Order of two Bloch levels at K in a hexagonal lattice with space group P6/mmm

A particle in the infinite continuum has H = −∇² + V, with

V = 0.1 C₁ − 0.3 C₂ − 0.1 C₃
C₁ = cos x + cos y + cos(x − y)
C₂ = cos z
C₃ = [cos x + cos y + cos(x − y)] cos z

The coordinates are the phases bᵢ·r of the cell's reciprocal basis, so ∇² = ∂x² + ∂x∂y + ∂y² + 1.5∂z², with energies in units of ħ²b₁²/2m. Reciprocal vectors G = (h, j, l) have integer entries, and |G|² = h² + hj + j² + 1.5l².

At Bloch vectors ±k, with k = (1/3, 1/3, 0), sector A is even under (x, y, z) → (x, y, −z), and odd under (−x, −x + y, z) and (x, x − y, z). Sector B is even under (−x, −x + y, z), (−x + y, y, z) and (x, y, −z). Bound their lowest levels, E_A and E_B, and Δ = E_B − E_A.

Bounds are rounded outwards (lower ones down, upper ones up), and each term in a sum's upper bound is rounded up. Percentages, and bounds on Δ for this V, come from the printed numbers.

Term by term V ≥ −(0.1×3 + 0.3×1 + 0.1×3) = −0.9, and subdividing the cell proves V ≥ v = −0.301.

Sector A has symmetrized waves of kinetic energy 1/3, 4/3, 11/6, …, of which eight are needed.

function | kinetic energy t | mean square
f₁ = cos(2x/3 − y/3) − cos(x/3 + y/3) | 1/3 | 1
f₂ = cos(4x/3 − 2y/3) − cos(2x/3 + 2y/3) | 4/3 | 1
f₃ = cos(2x/3 − y/3) cos z − cos(x/3 + y/3) cos z | 11/6 | 1/2
f₄ = cos(5x/3 − y/3) − cos(4x/3 + y/3) | 7/3 | 1
f₅ = cos(5x/3 − 4y/3) − cos(x/3 + 4y/3) | 7/3 | 1
f₆ = cos(4x/3 − 2y/3) cos z − cos(2x/3 + 2y/3) cos z | 17/6 | 1/2
f₇ = cos(5x/3 − y/3) cos z − cos(4x/3 + y/3) cos z | 23/6 | 1/2
f₈ = cos(5x/3 − 4y/3) cos z − cos(x/3 + 4y/3) cos z | 23/6 | 1/2

C₁f₁ = −(1/2) f₁ − (1/2) f₂ + (1/2) f₄ + (1/2) f₅
C₂f₁ = f₃
C₃f₁ = −(1/2) f₃ − (1/2) f₆ + (1/2) f₇ + (1/2) f₈
Vf₁ = −0.05 f₁ − 0.05 f₂ − 0.25 f₃ + 0.05 f₄ + 0.05 f₅ + 0.05 f₆ − 0.05 f₇ − 0.05 f₈

So f₁ has energy θ = 1/3 − 0.05 = 17/60, and squared couplings (after normalization) w₂ = 0.05² = 0.0025, w₃ = 0.25²/2 = 0.03125, w₄ = 0.05² = 0.0025, w₅ = 0.05² = 0.0025, w₆ = 0.05²/2 = 0.00125, w₇ = 0.05²/2 = 0.00125 and w₈ = 0.05²/2 = 0.00125. Orthogonal to f₁, H ≥ t + v ≥ 4/3 − 0.301 = 3097/3000. By the Schur complement, any E below 3097/3000 with Σ w/(t + v − E) ≤ θ − E is a lower bound. At E = 0.251 the sum is 0.0025/(293/375) + 0.03125/(961/750) + 0.005/(668/375) + 0.00125/(1711/750) + 0.0025/(2461/750) ≤ 0.0032 + 0.0244 + 0.0029 + 0.0006 + 0.0008 = 0.0319, and θ − E = 97/3000, so E_A ≥ 0.251. Temple's inequality, with variance Σw = 0.0425 and the second level at least 3097/3000, gives 17/60 − 0.0425/0.749 ≥ 0.226. V averages −0.05 in f₃, so f₁ + u f₃ has energy (17/60 − 0.25 u + (107/120) u²)/(1 + 0.5 u²), and u = 0.16 gives E_A ≤ 0.263.

Sector B starts at t = 1/3, 4/3, 11/6, …, of which six are needed.

function | t | mean square
g₁ = cos(2x/3 − y/3) + cos(x/3 − 2y/3) + cos(x/3 + y/3) | 1/3 | 3/2
g₂ = cos(4x/3 − 2y/3) + cos(2x/3 − 4y/3) + cos(2x/3 + 2y/3) | 4/3 | 3/2
g₃ = [cos(2x/3 − y/3) + cos(x/3 − 2y/3) + cos(x/3 + y/3)] cos z | 11/6 | 3/4
g₄ = cos(5x/3 − 4y/3) + cos(5x/3 − y/3) + cos(4x/3 − 5y/3) + cos(4x/3 + y/3) + cos(x/3 − 5y/3) + cos(x/3 + 4y/3) | 7/3 | 3
g₅ = [cos(4x/3 − 2y/3) + cos(2x/3 − 4y/3) + cos(2x/3 + 2y/3)] cos z | 17/6 | 3/4
g₆ = [cos(5x/3 − 4y/3) + cos(5x/3 − y/3) + cos(4x/3 − 5y/3) + cos(4x/3 + y/3) + cos(x/3 − 5y/3) + cos(x/3 + 4y/3)] cos z | 23/6 | 3/2

C₁g₁ = g₁ + g₂ + (1/2) g₄
C₂g₁ = g₃
C₃g₁ = g₃ + g₅ + (1/2) g₆
Vg₁ = 0.1 g₁ + 0.1 g₂ − 0.4 g₃ + 0.05 g₄ − 0.1 g₅ − 0.05 g₆

Here θ = 1/3 + 0.1 = 13/30, and w₂ = 0.1² = 0.01, w₃ = 0.4²/2 = 0.08, w₄ = 0.05²×2 = 0.005, w₅ = 0.1²/2 = 0.005 and w₆ = 0.05² = 0.0025. E must stay below 4/3 − 0.301 = 3097/3000. At E = 0.345 the sum is 0.01/(1031/1500) + 0.08/(1781/1500) + 0.005/(2531/1500) + 0.005/(3281/1500) + 0.0025/(4781/1500) ≤ 0.0146 + 0.0674 + 0.0030 + 0.0023 + 0.0008 = 0.0881, and θ − E = 53/600, so E_B ≥ 0.345. Temple's inequality, with variance Σw = 0.1025, gives 13/30 − 0.1025/0.599 ≥ 0.262. V averages 0.1 in g₃, so g₁ + u g₃ has energy (13/30 − 0.4 u + (29/30) u²)/(1 + 0.5 u²), and u = 0.26 gives E_B ≤ 0.382.

So far 0.082 ≤ Δ ≤ 0.131, which already puts A lower. Now let P project on a sector's n functions of least kinetic energy, listed above or not. Ritz's upper bound ignores the rest. Schur's lower bound keeps the couplings to them, but lowers V to −0.301 among them. Aronszajn's lowers W = V + 0.301 ≥ 0 to WP(PWP)⁻¹PW, and also bounds the second level, which Temple's inequality needs.

sector | n | Ritz (upper) | Schur | Aronszajn | Temple | (upper − best lower)/splitting | time
A | 1 | 0.284 | 0.251 | 0.255 | 0.227 | 26% | 5 ms
A | 3 | 0.2609 | 0.2578 | 0.2579 | 0.2547 | 2.6% | 4 ms
A | 7 | 0.25882 | 0.25842 | 0.25844 | 0.25749 | 0.34% | 5 ms
A | 17 | 0.258501 | 0.258455 | 0.258456 | 0.258239 | 0.040% | 7 ms
A | 40 | 0.25845783 | 0.25845780 | 0.25845780 | 0.25845756 | 2.6×10⁻⁵% | 10 ms
B | 1 | 0.434 | 0.345 | 0.360 | 0.268 | 65% | 6 ms
B | 3 | 0.3741 | 0.3711 | 0.3713 | 0.3670 | 2.5% | 6 ms
B | 7 | 0.37198 | 0.37172 | 0.37173 | 0.37038 | 0.22% | 7 ms
B | 16 | 0.37174088 | 0.37174069 | 0.37174069 | 0.37173839 | 0.00017% | 7 ms

Hence 0.11328286 ≤ Δ ≤ 0.11328308, and A is lower. Among all the levels at this k (uncertified), E_A is shared by bands 1 and 2 and E_B is band 3.

First-order perturbation theory gives Δ = 0.15. Second order gives 17/60 − 0.0025/1 − 0.03125/1.5 − 0.005/2 − 0.00125/2.5 − 0.0025/3.5 ≈ 0.2563 for A, which is provably too low, by about 1.9% of |Δ|. For B it gives 13/30 − 0.01/1 − 0.08/1.5 − 0.005/2 − 0.005/2.5 − 0.0025/3.5 ≈ 0.3648, which is provably too low, by about 6.1% of |Δ|.

With λV in place of V, the two unrounded second-order sums predict Δ ≈ 0.15 λ − 0.0415 λ².

λ | predicted | certified Δ
−1 | −0.192 | [−0.193, −0.192]
0.25 | 0.0349 | [0.0349, 0.0350]
0.5 | 0.0646 | [0.0651, 0.0652]
1 | 0.109 | [0.113, 0.114]
2 | 0.134 | [0.174, 0.175]
4 | −0.0640 | [0.235, 0.236]